Temple and Schur bounds for Fe₄ as a sulfide-bridged chain

Sites 1, 4 are Fe²⁺ (s = 2); sites 2, 3 are Fe³⁺ (s = 5/2). H = Σ J Sᵢ·Sⱼ over 3 bonds (model values, cm⁻¹):
J = 400 on 2–3
J = 300 on 1–2
J = 250 on 3–4
Bound E(S), the lowest energy of total spin S, and find the ground state's spin.

Bounds are rounded outwards (lower ones down, upper ones up), and the squared elements w and the terms of Schur's sum are rounded up. Errors and differences come from the printed numbers.

With S(…) summing spins, H is H₀ = 400 S(1,3)·S₂ plus V = −100 S₁·S₂ + 250 S₃·S₄. If S(1,3) and S(1,2,3) have spins a and b, H₀ has Kambe's levels ε = −200 a(a+1) + 200 b(b+1) − 1750. Piece by piece,
  −100 S₁·S₂ ≥ −100×2×(5/2) = −500
  250 S₃·S₄ ≥ −250×2×(5/2 + 1) = −1750
So V ≥ −500 − 1750 = −2250.

By Weyl, a sector's nth level is at least its nth ε − 2250; ρ is this bound for n = 2. Its first Kambe state has ⟨H⟩ = η ≥ E, where each bond of V adds J × projection factors × the dot product of the groups it joins. V's squared elements w to other states follow from 6j symbols, and only nonzero ones are listed. Temple gives E ≥ η − Σw/(ρ − η) if η < ρ. The Schur complement gives E ≥ L if L < ρ and Σ w/(ε − 2250 − L) ≤ η − L.

S = 0, 5 multiplets: (a, b) = (9/2, 2) at ε = −5500, (7/2, 2) at −3700, (5/2, 2) at −2300, (3/2, 2) at −1300, …
  η = −5500 − 100×(4/9)×(−55/4) + 250×(55/54)×(−6) = −19250/3, between −6416.67 and −6416.66, and ρ = −5950.
  To (7/2, 2) at −3700: w = (−100 + 250)²×125/81 < 34723
  Temple: E ≥ −6416.67 − 34723/466.66 ≥ −6491.1.
  Schur: L = −6482 works, as 34723/532 ≤ 65.27 ≤ 65.33.

S = 1, 13 multiplets: (a, b) = (9/2, 2) at ε = −5500, (7/2, 1) at −4500, (9/2, 3) at −4300, (7/2, 2) at −3700, …
  η = −5500 − 100×(4/9)×(−55/4) + 250×(55/54)×(−5), between −6162.04 and −6162.03, and ρ = −6750.
  To (7/2, 1) at −4500: w = 250²×5/4 = 78125
  To (9/2, 3) at −4300: w = 250²×1375/1458 < 58943
  To (7/2, 2) at −3700: w = (−6×100 + 5×250)²×125/2916 < 18112
  To (7/2, 3) at −2500: w = 250²×10/729 < 857.4
  Temple fails, as η ≥ ρ.
  Schur: L = −6894.3 works, as 78125/144.3 + 58943/344.3 + 18112/944.3 + 857.4/2144.3 ≤ 541.41 + 171.2 + 19.19 + 0.4 = 732.2 ≤ 732.26.

S = 2, 18 multiplets: (a, b) = (9/2, 2) at ε = −5500, (7/2, 1) at −4500, (9/2, 3) at −4300, (7/2, 2) at −3700, …
  η = −5500 − 100×(4/9)×(−55/4) + 250×(55/54)×(−3) = −50875/9, between −5652.78 and −5652.77, and ρ = −6750.
  To (7/2, 1) at −4500: w = 250²×35/12 < 182292
  To (9/2, 3) at −4300: w = 250²×1375/567 < 151566
  To (7/2, 2) at −3700: w = (−2×100 + 250)²×125/324 < 964.6
  To (7/2, 3) at −2500: w = 250²×20/567 < 2205
  Temple fails, as η ≥ ρ.
  Schur: L = −6949.3 works, as 182292/199.3 + 151566/399.3 + 964.6/999.3 + 2205/2199.3 ≤ 914.67 + 379.58 + 0.97 + 1.01 = 1296.23 ≤ 1296.52.

S = 3, 20 multiplets: (a, b) = (9/2, 2) at ε = −5500, (7/2, 1) at −4500, (9/2, 3) at −4300, (7/2, 2) at −3700, …
  η = −5500 − 100×(4/9)×(−55/4) + 0 = −44000/9, between −4888.89 and −4888.88, and ρ = −6750.
  To (7/2, 1) at −4500: w = 250²×10/3 < 208334
  To (9/2, 3) at −4300: w = 250²×1375/378 < 227348
  To (7/2, 2) at −3700: w = 100²×125/81 < 15433
  To (7/2, 3) at −2500: w = 250²×10/189 < 3307
  Temple fails, as η ≥ ρ.
  Schur: L = −6903.8 works, as 208334/153.8 + 227348/353.8 + 15433/953.8 + 3307/2153.8 ≤ 1354.58 + 642.59 + 16.19 + 1.54 = 2014.9 ≤ 2014.91.

Diagonalization certifies −6432.9608 ≤ E(0) ≤ −6432.9607. Errors from that upper end, relative to η − E ≈ −6416.66 + 6432.9607 = 16.3007, with Schur and Ritz keeping the lowest Kambe states exactly:
  Weyl: ≥ −7750 (8080%)
  Temple: ≥ −6491.1 (357%)
  1 state: ≥ −6482 (301%), ≤ −6416.66 (100%)
  2 states: ≥ −6433.20 (1.5%), ≤ −6432.74 (1.4%)
  3 states: ≥ −6432.9625 (0.011%), ≤ −6432.9585 (0.013%)
Second-order perturbation theory, −6416.66 − 34723/1800 ≈ −6436.0, is too low by 19% of η − E.

For other spins Weyl gives E(4) ≥ −7750 from (9/2, 2), E(5) ≥ −6550 from (9/2, 3), E(6) ≥ −4950 from (9/2, 4), and no less for the rest. Schur improves that to E(4) ≥ −6631.1 and E(5) ≥ −5084.7. That leaves S = 0, 1, 2, 3 and 4 open. With every sector diagonalized, E(0) ≤ −6432.9607 and any other spin has E ≥ −6279.11, so 0 is lowest, by at least 153.8507 cm⁻¹.